The second electron miniband of an InGaAs-based superlattice with ten layers in 36 nm

At zero in-plane momentum, an electron's envelope u(z) has H = −(d/dz) p (d/dz) + V, with p = (38.1/m) meV nm² for a relative mass m. These model layers repeat without end:

layer | material | d (nm) | V (meV) | m
1 | In0.52Al0.48As | 1.5 | 520 | 0.075
2 | In0.53Ga0.47As | 4 | 0 | 0.043
3 | In0.52Al0.48As | 2 | 520 | 0.075
4 | In0.53Ga0.47As | 6 | 0 | 0.043
5 | In0.52Al0.48As | 2.5 | 520 | 0.075
6 | In0.53Ga0.47As | 4 | 0 | 0.043
7 | In0.52Al0.48As | 2 | 520 | 0.075
8 | In0.53Ga0.47As | 7 | 0 | 0.043
9 | In0.52Al0.48As | 2 | 520 | 0.075
10 | In0.53Ga0.47As | 5 | 0 | 0.043

Enclose miniband 2 for all Bloch vectors, in meV.

All bounds are rounded outwards (lower ones down, upper ones up). Widths, gaps and percentages come from the printed bounds.

A free (Neumann) cut lets u jump, so it can only lower the levels. A hard (Dirichlet) one forces u = 0, and can only raise them. Neither leaves any dependence on the Bloch vector. Cutting all ten interfaces leaves boxes with levels V + p(jπ/d)², from j = 0 if free and j = 1 if hard. Here p ≈ 508.0, 886.05, 508.0, 886.05, 508.0, 886.05, 508.0, 886.05, 508.0, 886.05 and pπ²/d² ≈ 2228, 546.6, 1253, 242.9, 802.2, 546.6, 1253, 178.5, 1253, 349.8. Rounded outwards, the free levels start 0, 0, 0 and the hard ones 179, 243, 350.

Cutting through the middles of layers 1, 3, 5, 7 and 9 leaves five wells.

between layers | lowest free levels ≥ | lowest hard levels ≤
1 and 3 | 118.51 | 217.98
3 and 5 | 84.39, 345.01 | 114.93, 476.08
5 and 7 | 131.91 | 195.85
7 and 9 | 67.44, 279.85 | 95.07, 390.38
9 and 1 | 93.93 | 161.64

Sorted, these put miniband 2 in [84.39, 114.93] and miniband 3 above 93.93, which doesn't separate them.

Each level is certified by a count. A layer's solution with end values u and w gives ⟨H − E⟩ = a(u² + w²) − 2buw, where q = √(|E − V|/p), a = pq cot qd and b = pq/sin qd (hyperbolic if E < V). Adding these forms gives an exact Schur complement, a cyclic matrix in which neighbouring interfaces couple by −b (the last by +b if u is antiperiodic). So the levels below E number Σ ⌊qd/π⌋, over layers with E > V, plus that matrix's negative pivots (Wittrick–Williams).

By Floquet theory the bottom of miniband 2 is the second antiperiodic level. At E = 95.07, with p and q unrounded in the later columns:

layer | E − V | q | qd | a | b
1 | −424.93 | 0.9146 | 1.372 | 528.496 | 251.880
2 | 95.07 | 0.3276 | 1.310 | 77.379 | 300.373
3 | −424.93 | 0.9146 | 1.829 | 489.196 | 153.129
4 | 95.07 | 0.3276 | 1.965 | −120.858 | 314.393
5 | −424.93 | 0.9146 | 2.286 | 474.309 | 95.417
6 | 95.07 | 0.3276 | 1.310 | 77.379 | 300.373
7 | −424.93 | 0.9146 | 1.829 | 489.196 | 153.129
8 | 95.07 | 0.3276 | 2.293 | −255.656 | 386.777
9 | −424.93 | 0.9146 | 1.829 | 489.196 | 153.129
10 | 95.07 | 0.3276 | 1.638 | −19.479 | 290.888

From the interface before layer 1, the diagonal is 509.017, 605.875, 566.575, 368.338, 353.451, 551.688, 566.575, 233.540, 233.540, 469.717 and the corner entry 290.888. These rounded entries have pivots 509, 481, 379, 306, 30.9, 257, 216, 125, −963, 4.4, of the same signs as the exact ones, so the count is 0 + 1 = 1 and the bottom is above 95.07.

The top of miniband 2 is the second periodic level. At E = 95.41:

layer | E − V | q | qd | a | b
1 | −424.59 | 0.9142 | 1.371 | 528.3595 | 251.9366
2 | 95.41 | 0.3281 | 1.313 | 76.7890 | 300.7229
3 | −424.59 | 0.9142 | 1.828 | 489.0374 | 153.1858
4 | 95.41 | 0.3281 | 1.969 | −122.2735 | 315.4180
5 | −424.59 | 0.9142 | 2.286 | 474.1369 | 95.4677
6 | 95.41 | 0.3281 | 1.313 | 76.7890 | 300.7229
7 | −424.59 | 0.9142 | 1.828 | 489.0374 | 153.1858
8 | 95.41 | 0.3281 | 2.297 | −258.2352 | 388.8742
9 | −424.59 | 0.9142 | 1.828 | 489.0374 | 153.1858
10 | 95.41 | 0.3281 | 1.641 | −20.3684 | 291.4662

From the interface before layer 1, the diagonal is 507.9911, 605.1485, 565.8264, 366.7639, 351.8634, 550.9259, 565.8264, 230.8022, 230.8022, 468.6690 and the corner entry −291.4662. These rounded entries have pivots 508, 480, 378, 305, 25.2, 190, 89.6, −31.0, 5116, −4.2, of the same signs as the exact ones, so the count is 0 + 2 = 2 and the top is below 95.41.

Bisecting on the same count gives the levels for each choice of cut:

cut at | bottom ≥ | top ≤ | excess over the last row's width | time
every interface | 0 | 243 | 7.3×10⁴% | –
every barrier | 84.39 | 114.93 | 9127% | 0.2 s
middle of layer 1 only | 94.70 | 96.27 | 374% | 67 ms on average
middle of layer 2 only | 93.88 | 97.77 | 1075% | –
middle of layer 3 only | 88.8 | 106.9 | 5368% | –
middle of layer 4 only | 93.6 | 114.3 | 6154% | –
middle of layer 5 only | 90.7 | 101.0 | 3012% | –
middle of layer 6 only | 94.48 | 95.93 | 338% | –
middle of layer 7 only | 94.963 | 95.408 | 34% | –
middle of layer 8 only | 78.1 | 113.4 | 1.1×10⁴% | –
middle of layer 9 only | 94.633 | 95.409 | 134% | –
middle of layer 10 only | 94.28 | 95.73 | 338% | –
no cut | 95.077 | 95.408 | – | 74 ms

The free cut in layer 3 loses about 6.3 at the bottom. Adding γu² just after it and subtracting γu² just before it changes nothing in the uncut crystal, but makes the bound 92.590 at γ = 120, 95.048 at γ = 250 and 77.637 at γ = 490 meV nm. These γ are chosen from the uncut crystal's edge state, as about half, once and twice its p(du/dz)/u ≈ 247 there.

With no cut, the bottom is also at most 95.078 and the top at least 95.407, so the width lies in [0.329, 0.331]. Miniband 1 ends in [77.538, 77.539], so the gap below lies in [17.538, 17.540]. Miniband 3 starts in [115.354, 115.355], so the gap above lies in [19.946, 19.948].